Is there a gap in a qutrit chain with the moves 01 ↔ 10 and 02 ↔ 11 ↔ 20?

Each site of an infinite chain has the states |0⟩, |1⟩, |2⟩, and H = Σhᵢ, where hᵢ acts on 2 consecutive sites as P₁ + P₂ + P₃, with orthogonal projectors on
P₁: 2|01⟩ − 3|10⟩
P₂: |02⟩ − 2|11⟩ + 2|20⟩
P₃: |12⟩
Bound Δ, the infimum of the positive spectrum over all finite defects and domain walls between zero-energy states.

All bounds are rounded outwards (lower ones down, upper ones up). The percentage width comes from the printed bounds, as does the percentage after “at least”, which is rounded down.

The moves conserve the count N(1) + 2N(2). Up to period 3, the repeating patterns on which no term acts are 0 and 2.

Upper bounds. H maps a finite defect in such patterns only to other shapes and positions of it, and any positive level among these is at least Δ (z is the Bloch phase per step, tried at ±1). A search of hundreds of defects for low levels gave these examples:
- …000 1 000… only hops, in steps of 1. On it 13H = 13 − 6z − 6z⁻¹. At z = 1 this is 1/13.
- …222 0 222… and …222 11 222… form a closed class, which travels in steps of 1. On it 9H = [[5+2z+2z⁻¹,−4−2z⁻¹], [−4−2z,13]]. At z = −1 the lowest level is (7 − 2√10)/9 ≤ 0.0750495.

On 3 sites, h₁+h₂ splits the strings on which it acts into connected classes:
001 010 100: [[4,−6,0], [−6,13,−6], [0,−6,9]]/13, eigenvalues 0, 7/13, 19/13
002 011 020 101 110 200: [[13,−26,26,0,0,0], [−26,88,−52,−54,0,0], [26,−52,65,0,−26,26], [0,−54,0,117,−54,0], [0,0,−26,−54,133,−52], [0,0,26,0,−52,52]]/117, characteristic polynomial x²(13689x⁴ − 54756x³ + 72458x² − 35404x + 4157), eigenvalues 0 (×2), 0.168, 0.877, 1.12, 1.83
012 021 102 111 120 201 210: [[153,0,−54,0,0,0,0], [0,13,0,−26,0,26,0], [−54,0,94,−26,26,0,0], [0,−26,−26,104,−52,−52,0], [0,0,26,−52,169,0,0], [0,26,0,−52,0,88,−54], [0,0,0,0,0,−54,81]]/117, eigenvalues 0, 0.102, 0.479, 0.708, 1.29, …
022 112 202 211 220: [[1,−2,2,0,0], [−2,13,−4,0,0], [2,−4,5,−2,2], [0,0,−2,4,−4], [0,0,2,−4,4]]/9, characteristic polynomial x²(x − 1)(81x² − 162x + 41), eigenvalues 0 (×2), (9 − 2√10)/9, 1, (9 + 2√10)/9
121 (and 2 more with this spectrum): 1

Lower bounds. Let εₘ be the least nonzero level of m consecutive terms with open ends. Terms more than 1 apart commute, so their products are ≥ 0, and ‖h‖ ≤ 1. Squaring the block and adding its translates, as Knabe did, then gives Δ ≥ (mεₘ − 1)/(m − 1), which no length below makes positive. More flexibly, a semidefinite program makes Σᵢⱼhᵢhⱼ/(m − |i − j|) − γΣhᵢ/m + Y⊗1 − 1⊗Y ≥ 0 on the block, where Y acts on the excited states of m − 1 terms, within each class of strings that they connect. Over all translates Y cancels and only distant products are missing, so H² ≥ γH and Δ ≥ γ.
m | largest matrix | εₘ ≥ | in the class of | unknowns in Y | γ | seconds
2 | 7 | 0.1018 | 012 | 3 | fails (≈ −0.70) | 0.04
3 | 19 | 0.0827 | 0122 | 43 | fails (≈ −0.012) | 0.06
4 | 51 | 0.0726 | 00012 | 456 | 0.07433 | 0.4
5 | 141 | 0.0660 | 000012 | 4148 | 0.0750493 | 16

What mattered at m = 4. Each version of that inequality is limited by a worst block state (uncertified), whose products at distance 0, 1, … add up to about the best γ, in units of its energy. With Y = 0 it has 2, 10, 48, 40% of its energy on successive terms, whereas Y forces equal shares.
version | % of its energy in the leading parts of h | products by distance | γ
Y = 0 | P₂: 65, P₃: 25, P₁: 10 | 1.000, −1.237, 0.008, 0.0001 | none
no products beyond distance 1 | P₁: 60, P₂: 40 | 1.000, −1.194 | none
full | P₂: 60, P₁: 39, P₃: 1 | 1.0000, −1.0531, 0.1267, 0.0007 | 0.07433

So 0.0750493 ≤ Δ ≤ 0.0750495, a width of under 0.001% of the upper bound. The level ε₅ ≤ 0.0661, with 1, 7, 18, 45, 29% of its energy on successive terms, lies at least 11% below Δ: the ends put it inside the bulk gap.